Two electrons in an oblate quantum dot

Two electrons in a trap with frequencies 1, 1 and 2 have the relative Hamiltonian H = p² + ¼[x² + y² + 4z²] + λ/r on ℝ³, in oscillator units, with λ = 6. E₁ ≤ E₂ ≤ … are its singlet levels that are odd in z, with angular momentum 3 about that axis.

Bounds, including ρ, are rounded outwards (lower ones down, upper ones up); a tiny safety margin can shift even round values. Gaps come from the printed numbers.

At λ = 0, the levels 2(i + ½) + (j + 1), with i odd and j = 3, 5, …, begin with 7 at (1, 3), 9 at (1, 5), 11 at (1, 7), 11 at (3, 3), 13 at (1, 9), 13 at (3, 5) and 15 at (1, 11). The tangent 6/r ≥ 9/3.35 − 3r²/3.35³ takes 0.3192 off each squared trap frequency, leaving modes 1.91854 and 0.82511. So E₁ ≥ 8.864 from 2.68657 + 1.5 × 1.91854 + 4 × 0.82511 and E₂ ≥ 10.515 from 2.68657 + 1.5 × 1.91854 + 6 × 0.82511.

Trial functions are rᵏ Y(l, m = 3) exp(−0.35r²), with θ the angle from the z axis and |l| ≤ k ≤ D. H sends rᵏ to [l(l + 1) − k(k + 1)]rᵏ⁻² + λrᵏ⁻¹ + (1.4k + 2.1)rᵏ + (−0.24 + 0.75 cos²θ)rᵏ⁺², and between l = 4, 6 and 8, cos²θ has diagonal 3/11, 13/33, 25/57 and couplings √(48/1573) and √(88/1989).

Levels rise with λ, and if Eₙ₊₁ ≥ ρ, a state with mean η < ρ and variance σ² proves Eₙ ≥ η − σ²/(ρ − η). So start from E₇ ≥ 15, and raise λ while the Ritz value of E₆ (D = 28) stays under that.
λ | Ritz values just below η | η − σ²/(ρ − η) | from here on
6 | 10.87, 12.75, 12.86, 14.64 | 14.7622 − (3.3×10⁻⁷)/(15 − 14.7622) | E₆ ≥ 14.762
6 | 9.00, 10.87, 12.75, 12.86 | 14.6405 − (2.4×10⁻⁷)/(14.762 − 14.6405) | E₅ ≥ 14.64
6 | 9.00, 10.87, 12.75 | 12.8600 − (3.1×10⁻⁹)/(14.64 − 12.8600) | E₄ ≥ 12.859

At λ = 6, take ρ = 12.859. On the lowest three Ritz vectors, each negative eigenvalue μ of H − ρ against (H − ρ)² gives one of Lehmann's lower bounds ρ + 1/μ, from E₃ down. E₁'s gap is relative to its Coulomb shift 2.00.
D | functions | E₃ | E₂ | E₁ | σ² for E₁ | gap | time
6 | 4 | [9.59, 13.78] | [8.50, 11.95] | ≤ 9.135 | 0.54 | – | 5 ms
8 | 9 | [10.51, 13.04] | [8.97, 11.14] | ≤ 9.020 | 0.12 | – | 7 ms
12 | 25 | [10.89, 12.80] | [9.05, 10.89] | [8.986, 9.001] | 0.0020 | 0.75% | 10 ms
16 | 49 | [12.60, 12.76] | [10.87339, 10.87391] | [8.9999972, 9.0000008] | 1.3×10⁻⁵ | 0.00018% | 20 ms
24 | 121 | [12.751406, 12.751422] | [10.873842765, 10.873842781] | [8.999999999, 9.000000001] | 1.7×10⁻¹⁰ | 1.0×10⁻⁷% | 70 ms
For E₁ alone, ρ = 10.515 would have served too. E₁'s trial state has weights 0.8222, 0.1579, 0.0182, 0.0016, 0.0001 in l = 4, 6, 8, 10, 12, and under 0.0001 in each other l.